Spin conditions in density-matrix bounds: NO²⁺, (5e, 6o)

The bond length is set to 1.07 Å. H is the Coulomb Hamiltonian of 5 electrons in the 6 natural orbitals of a ²A₁ CASSCF/cc-pVDZ solution, with 4 inner orbitals (4 a₁) kept full. This finite model is defined by its integrals in double precision, and its lower bounds say nothing about the continuum.

Orbitals (C2v labels; main atomic weights):
1 (b₁), 2 (b₂): π; O 2p 54%, N 2p 43%
3 (a₁): σ on N; N 2s 48%, N 2p 45%
4 (b₁), 5 (b₂): π*; N 2p 55%, O 2p 42%
6 (a₁): σ*; N 2p 25%, N 2s 18%, O 2p 18%, non-valence 27%

The determinant Φ with occupations |221000⟩ and unpaired spins up lies at −127.8460 hartree. E is H's lowest doublet eigenvalue, in millihartree (mEh) from there, and −E will be called the correlation energy. How much does each way of imposing the spin tighten the lower bound, and can the bounds order the doublet and the quartet of this H?

Energy bounds are rounded outwards (lower ones down, upper ones up). The gaps and percentages that follow come from the printed numbers.

⟨H⟩ is linear in the one- and two-electron density matrices (the moments), so its minimum under conditions that every state obeys is a lower bound, here certified in interval arithmetic. The minimizing moments are called the optimum. With annihilators a, occupations n = a†a and their total N, ⟨B†B⟩ ≥ 0 for any linear combination B of monomials aa (D), a†a† (Q) or a†a (G). For aaa (T1) or a†aa (T2), the three-electron terms cancel in ⟨B†B + BB†⟩ ≥ 0. T2′ is ⟨B†B + CC†⟩ ≥ 0, where C is of type a†aa and B adds single annihilators to it.

Full CI (54 ²A₁ functions) gives a state Ψ with the leading weights |221000⟩ 0.875, |111110⟩ 0.028, |021200⟩ 0.025, |201020⟩ 0.025, |121100⟩ 0.018, |211010⟩ 0.018 and occupations 1.891, 1.891, 0.996, 0.109, 0.109, 0.004. Ψ proves E ≤ −163.311 and is numerically exact, so a lower bound's gap to that is its own slack. The lowest quartet (⁴A₁, led by |121100⟩ 0.463, |211010⟩ 0.463) is at most 96.903 and the lowest sextet (⁶A₁, led by |111110⟩ 0.996, |110111⟩ 0.0038) is at most 361.8.

With only ⟨X(N − 5)⟩ = 0, for X = 1 or a†a, every spin is admitted. ⟨X(S_z − 1/2)⟩ = 0 admits every S ≥ 1/2. ⟨S²⟩ = 3/4 can also be put on spin-averaged moments. One can also fix ⟨S²⟩ together with any S_z of the doublet. In the top component, S_z = 1/2, which is Ψ's and has 3 ↑ and 2 ↓ electrons, ⟨S₋S₊⟩ = 3/4 − 1/2×3/2 = 0, so ⟨XS₊⟩ = 0 as well.

Lower bounds on E, with gaps over the correlation energy:
imposed | moments | DQG | DQG+T1 | DQG+T1+T2′ | seconds | ⟨S²⟩ at DQG
no spin | 120 | −188.4 (15%) | −174.80 (7.0%) | −166.12 (1.7%) | 0.03/0.06/0.2 | 0.64
S², averaged | 120 | −186.4 (14%) | −172.72 (5.8%) | −166.11 (1.7%) | 0.04/0.06/0.2 | 0.75
S_z = 1/2 alone | 276 | −174.07 (6.6%) | −168.98 (3.5%) | −164.983 (1.0%) | 0.09/0.2/0.9 | 0.75
S², S_z = 1/2, S₊ | 276 | −173.75 (6.4%) | −168.93 (3.4%) | −164.838 (0.94%) | 0.09/0.2/0.8 | 0.75

The top component closes 55% of the averaged DQG gap.

With S_z = 1/2 alone, the DQG optimum breaks ⟨XS₊⟩ = 0 for X = a†₃↓a₃↑.
term of XS₊ | Ψ | that optimum
a†₁↑a†₃↓a₃↑a₁↓ | −0.007 | −0.005
a†₂↑a†₃↓a₃↑a₂↓ | −0.007 | −0.005
n₃↓ − n₃↑n₃↓ | 0.026 | 0.035
a†₃↓a†₄↑a₄↓a₃↑ | −0.006 | −0.007
a†₃↓a†₅↑a₅↓a₃↑ | −0.006 | −0.007
a†₃↓a†₆↑a₆↓a₃↑ | 0.000 | −0.001
sum | 0.000 | 0.010

Even in the top component, the DQG optimum violates T1, for example on orbitals 1 [π] and 4 [π*]. For B = a₄↑a₁↓a₁↑ (braces are anticommutators), {B†, B} = n₁↑n₁↓n₄↑ + (1−n₁↑)(1−n₁↓)(1−n₄↑) = 1 − n₁↑ − n₁↓ − n₄↑ + n₁↑n₁↓ + n₁↑n₄↑ + n₁↓n₄↑ has the mean 0.001 in Ψ, but −0.004 in that optimum. Alone, this inequality gives E ≥ −173.62, closing 1.2% of the gap.

There too, the DQG optimum violates T2, for example on orbitals 1, 2 [π] and 4, 5 [π*]. Take B₁ = a†₁↑a₂↓a₂↑ and B₂ = a†₄↑a₅↑a₂↓.
rounded mean of | Ψ | DQG
{B₁†, B₁} = (1−n₁↑)n₂↑n₂↓ + n₁↑(1−n₂↑)(1−n₂↓) = n₁↑ − n₁↑n₂↑ − n₁↑n₂↓ + n₂↑n₂↓ | 0.057 | 0.068
{B₂†, B₂} = n₂↓(1−n₄↑)n₅↑ + (1−n₂↓)n₄↑(1−n₅↑) | 0.024 | 0.021
{B₁†, B₂} = −[n₂↓ + (1−n₂↓)]a†₂↑a†₄↑a₅↑a₁↑ = −a†₂↑a†₄↑a₅↑a₁↑ | 0.035 | 0.043
In the last column the cross term's size exceeds the Cauchy–Schwarz limit √(0.068×0.021) = 0.038. For B = B₁ − 2B₂, ⟨B†B + BB†⟩ = 0.068 + 4×0.021 − 4×0.043 = −0.020, against 0.013 in Ψ. Alone, this 2×2 block gives E ≥ −173.69, closing 0.6% of the gap.

With averaged moments, the DQG optimum violates T1, for example on orbitals 1 [π], 3 [σ on N] and 4 [π*]. Take B₁ = a₄↓a₄↑a₃↑ and B₂ = a₄↑a₃↓a₁↑.
rounded mean of | averaged Ψ | DQG
{B₁†, B₁} = n₃↑n₄↑n₄↓ + (1−n₃↑)(1−n₄↑)(1−n₄↓) = 1 − n₃↑ − n₄↑ − n₄↓ + n₃↑n₄↑ + n₃↑n₄↓ + n₄↑n₄↓ | 0.476 | 0.439
{B₂†, B₂} = n₁↑n₃↓n₄↑ + (1−n₁↑)(1−n₃↓)(1−n₄↑) | 0.015 | 0.003
{B₁†, B₂} = −[n₄↑ + (1−n₄↑)]a†₃↑a†₄↓a₃↓a₁↑ = −a†₃↑a†₄↓a₃↓a₁↑ | 0.066 | 0.074
In the last column the cross term's size exceeds the Cauchy–Schwarz limit √(0.439×0.003) = 0.036. For B = B₁ − 4B₂, ⟨B†B + BB†⟩ = 0.439 + 16×0.003 − 8×0.074 = −0.105, against 0.188 in the averaged Ψ.

The quartet is bounded with averaged moments and ⟨S²⟩ = 15/4. With the top component's bounds and the two trial energies, that encloses its height above the doublet.
conditions | quartet ≥ | at least | at most
DQG | 7.0 | 7.0 − (−163.311) = 170.311 | 96.903 − (−173.75) = 270.653
DQG+T1 | 22.6 | 22.6 − (−163.311) = 185.911 | 96.903 − (−168.93) = 265.833
DQG+T1+T2′ | 27.2 | 27.2 − (−163.311) = 190.511 | 96.903 − (−164.838) = 261.741
DQG proves that the doublet is the lower of the two in these orbitals, and the last rung pins the splitting to a width of 71.230, or 27% of the trial energies' difference.